Temple and Schur bounds for Fe₄ as a butterfly

All 4 sites are Fe³⁺ (s = 5/2). H = Σ J Sᵢ·Sⱼ over 5 bonds (model values, cm⁻¹):
J = 40 on 1–4, 2–4
J = 30 on 2–3
J = 26 on 1–3
J = 10 on 1–2
Bound E(S), the lowest energy of total spin S, and find the ground state's spin.

Bounds are rounded outwards (lower ones down, upper ones up), and the squared elements w and the terms of Schur's sum are rounded up. Errors and differences come from the printed numbers.

With S(…) summing spins, H is H₀ = 10 S₁·S₂ + 30 S(1,2)·S(3,4) plus V = −4 S₁·S₃ + 10 S₁·S₄ + 10 S₂·S₄. If S(1,2) and S(3,4) have spins a and b, H₀ has Kambe's levels ε = −10 a(a+1) − 15 b(b+1) + 15 S(S+1) − 87.5. Piece by piece,
  10 S₄·S(1,2) ≥ −10×(5/2)×(5 + 1) = −150
  −4 S₁·S₃ ≥ −4×(5/2)×(5/2) = −25
So V ≥ −150 − 25 = −175.

By Weyl, a sector's nth level is at least its nth ε − 175; ρ is this bound for n = 2. Its first Kambe state has ⟨H⟩ = η ≥ E, where each bond of V adds J × projection factors × the dot product of the groups it joins. V's squared elements w to other states follow from 6j symbols, and only nonzero ones are listed. Temple gives E ≥ η − Σw/(ρ − η) if η < ρ. The Schur complement gives E ≥ L if L < ρ and Σ w/(ε − 175 − L) ≤ η − L.

S = 0, 6 multiplets: (a, b) = (5, 5) at ε = −837.5, (4, 4) at −587.5, (3, 3) at −387.5, (2, 2) at −237.5, …
  η = −837.5 − 4×(1/2)×(1/2)×(−30) + 10×(1/2)×(1/2)×(−30) + 10×(1/2)×(1/2)×(−30) = −957.5, and ρ = −762.5.
  To (4, 4) at −587.5: w = (−4 − 10 + 10)²×275/144 < 30.56
  Temple: E ≥ −957.5 − 30.56/195 ≥ −957.657.
  Schur: L = −957.657 works, as 30.56/195.157 ≤ 0.1566 ≤ 0.157.

S = 1, 15 multiplets: (a, b) = (5, 5) at ε = −807.5, (4, 5) at −707.5, (5, 4) at −657.5, (4, 4) at −557.5, …
  η = −807.5 − 4×(1/2)×(1/2)×(−29) + 10×(1/2)×(1/2)×(−29) + 10×(1/2)×(1/2)×(−29) = −923.5, and ρ = −882.5.
  To (4, 5) at −707.5: w = (−4 + 10 − 10)²×3/8 = 6
  To (5, 4) at −657.5: w = (−4 − 10 − 10)²×3/8 = 216
  To (4, 4) at −557.5: w = (−4 − 10 + 10)²×11/6 < 29.334
  Temple: E ≥ −923.5 − 251.334/41 ≥ −929.631.
  Schur: L = −926.097 works, as 6/43.597 + 216/93.597 + 29.334/193.597 ≤ 0.13763 + 2.30777 + 0.15153 = 2.59693 ≤ 2.597.

Diagonalization certifies −957.605397 ≤ E(0) ≤ −957.605396. Errors from that upper end, relative to η − E ≈ −957.5 + 957.605396 = 0.105396, with Schur and Ritz keeping the lowest Kambe states exactly:
  Weyl: ≥ −1012.5 (52084%)
  Temple: ≥ −957.657 (49%)
  1 state: ≥ −957.657 (49%), ≤ −957.5 (100%)
  2 states: ≥ −957.605420 (0.023%), ≤ −957.605325 (0.067%)
Second-order perturbation theory, −957.5 − 30.56/250 ≈ −957.622, is too low by 16% of η − E.

For other spins Weyl gives E(2) ≥ −922.5 from (5, 5), E(3) ≥ −832.5 from (5, 5), E(4) ≥ −712.5 from (5, 5), and no less for the rest. So S = 0 is lowest, by between −926.097 + 957.605396 = 31.508396 and −923.5 + 957.605397 = 34.105397 cm⁻¹.